Pairing of 12 active protons in orbits of a spherical Nilsson potential: quasi-spin bounds

Above a frozen core, the model keeps five levels (1s1/2, 0f7/2, 0f5/2, 1p3/2, 1p1/2) at ε = 0, 4.3, 7.7, 8.1, 9.6 MeV, with room for Ω = 1, 4, 3, 2, 1 time-reversed pairs. All 12 protons are paired (seniority 0). With p_j pairs in level j, and S₊ = Σ S_j₊ creating a pair in any state,
H = 8.6 p₂ + 15.4 p₃ + 16.2 p₄ + 19.2 p₅ − G S₊S₋, G = 2.5 MeV.
Bound the lowest energy E in this sector.

Bounds are rounded outwards (lower ones down, upper ones up), and the terms that go into them to the safe side. Gaps come from the printed numbers, unless stated otherwise.

The levels are quasi-spins 1/2, 2, 3/2, 1, 1/2, with S_j₊S_j₋ = p_j(Ω_j − p_j + 1). The Fermi sea p = (1, 4, 1, 0, 0) gives E ≤ 49.8 − 2.5·(1·1 + 4·1 + 1·3) = 29.8. The total quasi-spin is ≤ 11/2, so its Casimir gives S₊S₋ ≤ 6·6 = 36 and E ≥ 49.8 − 2.5·36 = −40.2. The state φ that attains 36 fills each level to 6/11, and has energy (6/11)·132.2 − 90 ≤ −17.8.

Pair vibrations (RPA). Close the lowest two levels, with five pairs and energy 34.4. Let b = S_j₋/√Ω_j above and S_j₊/√Ω_j below. Then b†b is at most the number of excitations and [b, b†] ≤ 1, so Bogoliubov's sum of squares for true bosons, if stable, still bounds H from below. Give the bosons the coupling 0.33, and bound the other 2.17 of G by the Casimir. The modes solve
1/z + 4/(z − 8.6) + 3/(15.4 − z) + 2/(16.2 − z) + 1/(19.2 − z) = 1/0.33.
At z = 13.01 the left side is at most 0.077 + 0.908 + 1.256 + 0.627 + 0.162 < 1/0.33, so this chemical potential is stable, and the roots below that are ≤ 0.32 and 10.84. Their shifts from the closed levels give the zero-point energy, and the extra pair counts at the chemical potential, so E ≥ 34.4 + 13.01 − (0.32 − 0) − (10.84 − 8.6) − 2.17·36 ≥ −33.3.

Schur complement. The state φ draws 6 of 11 places without replacement, so its energy variance is (6·5/10)·[1900.84/11 − (132.2/11)²] ≤ 85.11. Orthogonal to φ the quasi-spin is ≤ 9/2, so S₊S₋ ≤ 5·5 and H ≥ 49.8 − 2.5·25 = −12.7. With φ's energy rounded down, the lower root of (−17.9 − E)(−12.7 − E) = 85.11 gives E ≥ −24.89.

Two-level pieces. Write H as a sum of four pieces, each with one step of the spectrum and a share of G, so that E is at least the sum of their minima. With q pairs above level k, a piece is tridiagonal in q, for two quasi-spins that Perron–Frobenius makes maximal.
k | piece | quasi-spins | q | lowest ≥
1 | 8.6 q − 0.7 S₊S₋ | 1/2, 5 | 5 to 6 | 19.92
2 | 6.8 q − 1.35 S₊S₋ | 5/2, 3 | 1 to 6 | −28.66
3 | 0.8 q − 0.15 S₊S₋ | 4, 3/2 | 0 to 3 | −4.33
4 | 3 q − 0.3 S₊S₋ | 5, 1/2 | 0 to 1 | −9.78
Piece 1 has diagonal (21.3, 30.6) and off-diagonal −0.7·(√30). Shifted by −19.92, its pivots are 1.38, 0.028 > 0.
Piece 3 has diagonal (−2.7, −2.65, −2, −0.75) and off-diagonal −0.15·(√54, √80, √60). Shifted by 4.33, its pivots are 1.63, 0.935, 0.404, 0.24 > 0.
Piece 4 has diagonal (−9, −6.3) and off-diagonal −0.3·(√30). Shifted by 9.78, its pivots are 0.780, 0.018 > 0.
Summing all four, E ≥ −22.85.

Barta. No off-diagonal element of H is positive, so E is at least the least local energy Hψ/ψ of any ψ > 0. With the amplitude Π x_j^p_j on each placement of the 6 pairs, Hψ/ψ = Σ 2ε_j p_j − G[6 + (Σ p_j/x_j)(Σ (Ω_j − p_j) x_j)]. For x = 1, 0.79, 0.62, 0.6, 0.53, the five lowest of the 42 fillings p and the highest are
(1, 4, 0, 0, 1): 53.6 − 2.5·(6 + 7.9501·3.06) ≥ −22.22
(1, 4, 1, 0, 0): 49.8 − 2.5·(6 + 7.6762·2.97) ≥ −22.20
(1, 4, 0, 1, 0): 50.6 − 2.5·(6 + 7.73·2.99) ≥ −22.19
(1, 0, 2, 2, 1): 82.4 − 2.5·(6 + 9.446·3.78) ≥ −21.87
(0, 0, 3, 2, 1): 97.8 − 2.5·(6 + 10.0589·4.16) ≥ −21.82
(0, 3, 3, 0, 0): 72 − 2.5·(6 + 8.6362·3.52) ≥ −19.00
So E ≥ −22.22.

The projected BCS state (S₁₊ + 0.75 S₂₊ + 0.58 S₃₊ + 0.57 S₄₊ + 0.51 S₅₊)⁶|0⟩/6! has a squared norm of about 3.85, the t⁶ coefficient of (1 + t) (1 + 0.5625 t)⁴ (1 + 0.3364 t)³ (1 + 0.3249 t)² (1 + 0.2601 t). It has ⟨p⟩ ≈ 0.751, 2.47, 1.43, 0.937, 0.408 and, from unrounded values, Σ 2ε_j⟨p_j⟩ ≤ 66.3366 and ⟨S₊S₋⟩ ≥ 34.88271, so E ≤ 66.3366 − 2.5·34.88271 ≤ −20.870. Barta's least and greatest local energies Hψ/ψ for a converged ψ > 0 (42 components, 20 ms) give −20.874 ≤ E ≤ −20.873, with ⟨p⟩ ≈ 0.752, 2.47, 1.44, 0.929, 0.405. That upper bound is a gain of 50.673 MeV on the sea, of which this projected state misses 0.0059%.

The column G = 2.5 gives the gap from each lower bound above to −20.873, as a share of that gain. The other two use their own gains, and retuned, unrounded bounds.
method | G = 0.625 | G = 2.5 | G = 10 | time
Casimir | 247% | 38% | 8.3% | <1 ms
bosons | 109% | 25% | 5.6% | 0.1 s
Schur | 196% | 7.9% | 0.074% | <1 ms
two-level pieces | 32% | 3.9% | 0.23% | 70 ms
Barta | 35% | 2.7% | 0.14% | 30 ms